Sturmian bounds for H₁₀⁹⁺ as a piece of the honeycomb lattice

Nuclei 1–10, each of charge 1, are fixed in the xy plane at (0,0), (0,6), (1,1), (1,3), (1,5), (3,1), (3,3), (3,5), (4,2) and (4,4), with x in units of 0.25 and y in units of 0.25√3. An electron in ℝ³, at distances r₁, …, r₁₀ from them, has H = −½Δ − 1/r₁ − … − 1/r₁₀ in atomic units. We enclose its ground energy E.

Bounds are rounded outwards (lower ones down, upper ones up), and the ratios Mv/v up for E's lower bound and down for its upper one. Gaps and percentages of −E come from the printed bounds.

The point group C₂v makes the sites within {1,2}, {3,5}, {6,8} and {9,10} equivalent. The table gives the distances Rᵢⱼ, the potential of the other charges Zⱼ, and ⟨H⟩ (rounded up) in each nucleus's own 1s orbital. Distances, overlaps and matrices are shown rounded, but used unrounded.
site | to 1,2 | to 3,5 | to 4 | to 6,8 | to 7 | to 9,10 | Σ Zⱼ/Rᵢⱼ | 1s energy
1 | 2.60 | 0.5, 2.18 | 1.32 | 0.866, 2.29 | 1.5 | 1.32, 2 | 7.11 | −5.72
3 | 0.5, 2.18 | 1.73 | 0.866 | 0.5, 1.80 | 1 | 0.866, 1.5 | 9.57 | −6.63
4 | 1.32 (×2) | 0.866 (×2) | – | 1 (×2) | 0.5 | 0.866 (×2) | 10.1 | −7.21
6 | 0.866, 2.29 | 0.5, 1.80 | 1 | 1.73 | 0.866 | 0.5, 1.32 | 9.63 | −6.66
7 | 1.5 (×2) | 1 (×2) | 0.5 | 0.866 (×2) | – | 0.5 (×2) | 11.6 | −7.36
9 | 1.32, 2 | 0.866, 1.5 | 0.866 | 0.5, 1.32 | 0.5 | 0.866 | 10.1 | −6.93
Site 7 gives E ≤ −7.36, and merging all 10 units of charge gives E ≥ −50.

In the inner product of −½Δ + k²/2, k/rᵢ = Σₙ Pᵢₙ/n, where Pᵢₙ projects on the n² Sturmians of shell n about site i (hydrogen orbitals, all with exponent k). So H ≥ −k²/2 exactly when K = Σ ZᵢPᵢₙ/n is at most k (Birman–Schwinger). Past shell N, replacing 1/n by 1/(N+1) raises K and gives a lower bound on E, while replacing it by 0 gives an upper bound. As Σₙ Pᵢₙ = 1, either leaves a finite matrix.

For N = 1, K ≤ 5 + ½Σ ZᵢPᵢ₁, and that sum's nonzero eigenvalues are those of Mᵢⱼ = S(Rᵢⱼ)Zⱼ, with the overlap S(R) = (1+kR)e^(−kR). For a positive v, the top one lies between the least and greatest (Mv)ᵢ/vᵢ (Collatz–Wielandt). At k = 5.9, S(0.5) = 0.207, S(0.866) = 0.037, S(1) = 0.019, S(1.32) = 0.0036, S(1.5) = 0.0014 and the rest are under 0.0005. Here are M, with its columns summed over equivalent sites, and a v:
M | 1,2 | 3,5 | 4 | 6,8 | 7 | 9,10 | v | Mv/v
1 | 1.000 | 0.207 | 0.004 | 0.037 | 0.001 | 0.004 | 1 | 1.253
3 | 0.207 | 1.000 | 0.037 | 0.207 | 0.019 | 0.038 | 1 | 1.509
4 | 0.007 | 0.074 | 1 | 0.038 | 0.207 | 0.074 | 1 | 1.400
6 | 0.037 | 0.207 | 0.019 | 1.000 | 0.037 | 0.210 | 1 | 1.511
7 | 0.003 | 0.038 | 0.207 | 0.074 | 1 | 0.413 | 1 | 1.735
9 | 0.004 | 0.038 | 0.037 | 0.210 | 0.207 | 1.037 | 1 | 1.533
So K ≤ 5 + 1.735/2 ≤ 5.9, and E ≥ −17.405.
For the upper bound, K ≥ Σ ZᵢPᵢ₁. At k = 3, S(0.5) = 0.558, S(0.866) = 0.268, S(1) = 0.199, S(1.32) = 0.094, S(1.5) = 0.061, S(1.73) = 0.034, S(1.80) = 0.029, S(2) = 0.017, S(2.18) = 0.011, S(2.29) = 0.0081 and S(2.60) = 0.0036. Here are M, with its columns summed over equivalent sites, and a v:
M | 1,2 | 3,5 | 4 | 6,8 | 7 | 9,10 | v | Mv/v
1 | 1.004 | 0.569 | 0.094 | 0.276 | 0.061 | 0.111 | 4 | 3.180
3 | 0.569 | 1.034 | 0.268 | 0.587 | 0.199 | 0.329 | 7 | 3.109
4 | 0.188 | 0.536 | 1 | 0.398 | 0.558 | 0.536 | 9 | 3.071
6 | 0.276 | 0.587 | 0.199 | 1.034 | 0.268 | 0.652 | 8 | 3.010
7 | 0.122 | 0.398 | 0.558 | 0.536 | 1 | 1.116 | 11 | 3.056
9 | 0.111 | 0.329 | 0.268 | 0.652 | 0.558 | 1.268 | 9 | 3.101
So K reaches 3.010 ≥ 3, and E ≤ −4.5.

More shells, with k tuned, give these bounds in interval arithmetic. Only functions invariant under C₂v are needed, as the ground state is positive.
N | functions | tail 10/(N+1) | lower | upper | gap/(−E) | time
1 | 6 | 5 | −16.7 | −4.6 | 117% | 60 ms
2 | 22 | 10/3 | −11.8 | −7.1 | 45% | 40 ms
3 | 54 | 5/2 | −10.8 | −8.8 | 19% | 50 ms
4 | 106 | 2 | −10.51 | −9.75 | 7.3% | 60 ms
6 | 292 | 10/7 | −10.41 | −10.30 | 1.1% | 0.1 s
8 | 620 | 10/9 | −10.396 | −10.366 | 0.29% | 0.4 s
12 | 1862 | 10/13 | −10.3903 | −10.3834 | 0.066% | 4.0 s
From N = 8 to 12 the gap falls like N^−3.6. The upper bound passes site 7's −7.36 by N = 3. An uncertified Ritz calculation in 466 Gaussians gives −10.3876.

A cut only misprices the weight beyond it. Here, uncertified, are the N = 12 trial state's weights ⟨Pᵢₙ⟩ in percent, the Gaussians' ⟨1/rᵢ⟩ = −∂E/∂Zᵢ, and the same derivative of the N = 2 lower bound.
site | n=1 | 2 | 3 | 4 | 5 | 6 | n>6 | ⟨1/rᵢ⟩ | at N=2
1 | 1.1 | 6.4 | 18.1 | 28.0 | 24.8 | 12.6 | 9.0 | 0.731 | 1.26
3 | 8.8 | 22.9 | 32.3 | 22.7 | 8.6 | 2.5 | 2.2 | 1.12 | 1.54
4 | 29.3 | 45.3 | 21.3 | 2.7 | 0.8 | 0.2 | 0.4 | 1.72 | 1.91
6 | 12.0 | 27.7 | 30.5 | 19.1 | 7.0 | 2.0 | 1.7 | 1.22 | 1.68
7 | 48.4 | 38.8 | 10.6 | 1.1 | 0.7 | 0.2 | 0.2 | 2.06 | 2.46
9 | 23.6 | 40.2 | 25.9 | 7.6 | 1.6 | 0.4 | 0.7 | 1.57 | 1.96
So ⟨−½Δ⟩ ≈ −10.39 + 2×0.731 + 2×1.12 + 1.72 + 2×1.22 + 2.06 + 2×1.57 ≈ 2.7. Cutting only some sites from 8 shells to 2 drops the lower bound from −10.40 to −11.00 for {1,2} (5.8% of −E), −10.64 for {3,5} (2.3%), −10.60 for {6,8} (1.9%), −10.47 for {9,10} (0.67%), −10.42 for {4} (0.19%) and −10.41 for {7} (0.096%).

Changing the charge of {3,5}, at N = 8:
charge | E
0.25 | [−8.769, −8.744]
0.5 | [−9.300, −9.274]
0.75 | [−9.842, −9.814]
1 | [−10.396, −10.366]
1.25 | [−10.965, −10.930]
1.5 | [−11.551, −11.509]
E is concave in it, with slope −2⟨1/r₃⟩. So the chords from 1 to 0.5 and 1.5 prove 1.0 ≤ ⟨1/r₃⟩ ≤ 1.19.